Closed-form bounds for Thiele's hydrocarbon in the Hubbard model

The molecule is C₃₂H₂₄, with the SMILES C1=CC=C(C(C2=CC=CC=C2)=C2C=CC(=C(C3=CC=CC=C3)C3=CC=CC=C3)C=C2)C=C1. Its 32 carbons, numbered in that order, have one π orbital each, and the 36 bonds are 1–2–…–11, 12–13–…–22, 23–24–25–26–27–28, 29–30, 31–32, 1–32, 4–31, 5–12, 6–11, 12–30, 15–29, 16–23, 17–22 and 23–28. The Hamiltonian is H = −t Σ hᵢⱼ + U Σ nᵢ↑nᵢ↓, where hᵢⱼ = Σσ (c†ᵢσ cⱼσ + h.c.) hops along a bond. Here t = 1 and U = 2.4, so energies are in units of t.

We bracket E₀, the lowest energy of this finite lattice model with 32 π electrons, from the bond graph and its spectrum. Working figures are rounded, while bounds come from interval arithmetic.

Bounds are rounded outwards (lower ones down, upper ones up), and working figures to the nearest. Gaps and percentages come from the printed bounds.

The graph is bipartite, with the 16 atoms 1, 3, 5, 7, 9, 11, 13, 15, 17, 19, 21, 23, 25, 27, 30 and 31 on one sublattice and 16 on the other, so by Lieb's theorem the ground state has spin 0. Its adjacency matrix A has no zero eigenvalues, and the eigenvalues are ±x, where y = x² solves y¹⁶ − 36y¹⁵ + 582y¹⁴ − … + 256 = 0. So x = 2.44016, 2.33760, 2 (three times), 1.63326, 1.37452, 1 (eight times) and 0.15618. Dropping the repulsion gives E₀ ≥ −2Σx ≥ −43.884.

At half filling the repulsion equals 1.2Σ(nᵢ − 1)². Give each atom all of its repulsion and half of each hop. Its d neighbours act as one orbital with hopping √d/2, so that star's lowest energy is 0.6 − √(0.36 + d). With 24 of degree 2 and eight of degree 3, E₀ ≥ −24×0.9363 − 8×1.2331 = −32.3360.

Langer and Mattis's bound splits H − 19.2 by spin, into two copies of Tσ + 0.6Σsᵢ(nᵢσ − ½), where Tσ is one spin's hopping and sᵢ = 2nᵢ,−σ − 1 = ±1 is conserved. With s the diagonal matrix of those signs, each is at least −½tr√(A² + 0.36 − 0.6(As + sA)). Changing sign on one sublattice reverses only the last term, so by concavity it can be dropped:
E₀ ≥ 19.2 − tr√(A² + 0.36) ≈ 19.2 − 2(2.5128 + 2.4134 + 3×2.0881 + 1.7400 + 1.4998 + 8×1.1662 + 0.6200) = −29.5598, and the certified bound is E₀ ≥ −29.560.

For upper bounds, let the two spins fill the negative levels of −A with opposite staggered potentials ±Δ. At Δ = 0.4, with ω = √(x² + Δ²), each eigenvalue ±x contributes −x²/ω to the hopping energy and Δ/ω to the total staggered moment.

x | eigenvalues | ω | x²/ω | Δ/ω
2.44016 | 2 | 2.47273 | 2.40802 | 0.16176
2.33760 | 2 | 2.37158 | 2.30411 | 0.16866
2.00000 | 6 | 2.03961 | 1.96116 | 0.19612
1.63326 | 2 | 1.68153 | 1.58638 | 0.23788
1.37452 | 2 | 1.43154 | 1.31977 | 0.27942
1.00000 | 16 | 1.07703 | 0.92848 | 0.37139
0.15618 | 2 | 0.42941 | 0.05680 | 0.93151

The hopping energy is −41.97280, and the moment per atom is m = 0.333669. Each atom's double occupancy is (1 − mᵢ²)/4, and uneven moments only lower the total, so this spin-density wave's repulsion is at most 19.2(1 − m²) ≈ 17.06237, and E₀ ≤ −24.910. A self-consistent unrestricted determinant reaches −24.946, with |n↑ − n↓| = 0.46 (5, 16), 0.37 (13, 14, 29, 30), 0.34 (3, 7, 11, 18, 22, 24, 28, 31), 0.33 (1, 9, 20, 26), 0.30 (2, 8, 10, 19, 21, 25, 27, 32), 0.29 (12, 15) and 0.25 (4, 6, 17, 23) on the atoms in brackets.

The free determinant Φ can also be mixed with Σ(nᵢ↑ − ½)(nᵢ↓ − ½)Φ. Φ's bond orders pᵢⱼ = (sign A)ᵢⱼ are 0.653 (1–2), 0.685 (2–3), 0.592 (3–4), 0.440 (4–5), 0.571 (5–12), 0.518 (12–13) and 0.766 (13–14) up to symmetry. Before rounding, they have Σp⁴ = 5.669 over all pairs and Σp³ = 8.622 over bonds. By Wick's theorem the new state has norm² v = (32 + 2×5.669)/16 = 2.709, and lies (43.883 + 2×8.622)/(4v) = 5.641 above Φ. This two-state mixture has about −24.683 + 2.8205 − √(2.8205² + 5.76v), and gives E₀ ≤ −26.716.

With the two-state mixture, −29.560 ≤ E₀ ≤ −26.716, a gap of 11% of that state's binding energy from separate atoms. Redoing the closed-form constructions at other U, with Δ retuned (to 0, the free determinant, for U ≤ 1), gives:

U | E₀ ≥ | ≤ spin-density wave | ≤ two-state mixture | gap to the best of these
0.5 | −40.154 | −39.883 | −40.001 | 0.38%
1 | −36.882 | −35.883 | −36.328 | 1.5%
2 | −31.410 | −27.902 | −29.397 | 6.8%
4 | −23.658 | −16.649 | −16.224 | 42%
8 | −15.241 | −8.809 | 9.473 | 73%
16 | −8.546 | −4.475 | 60.455 | 91%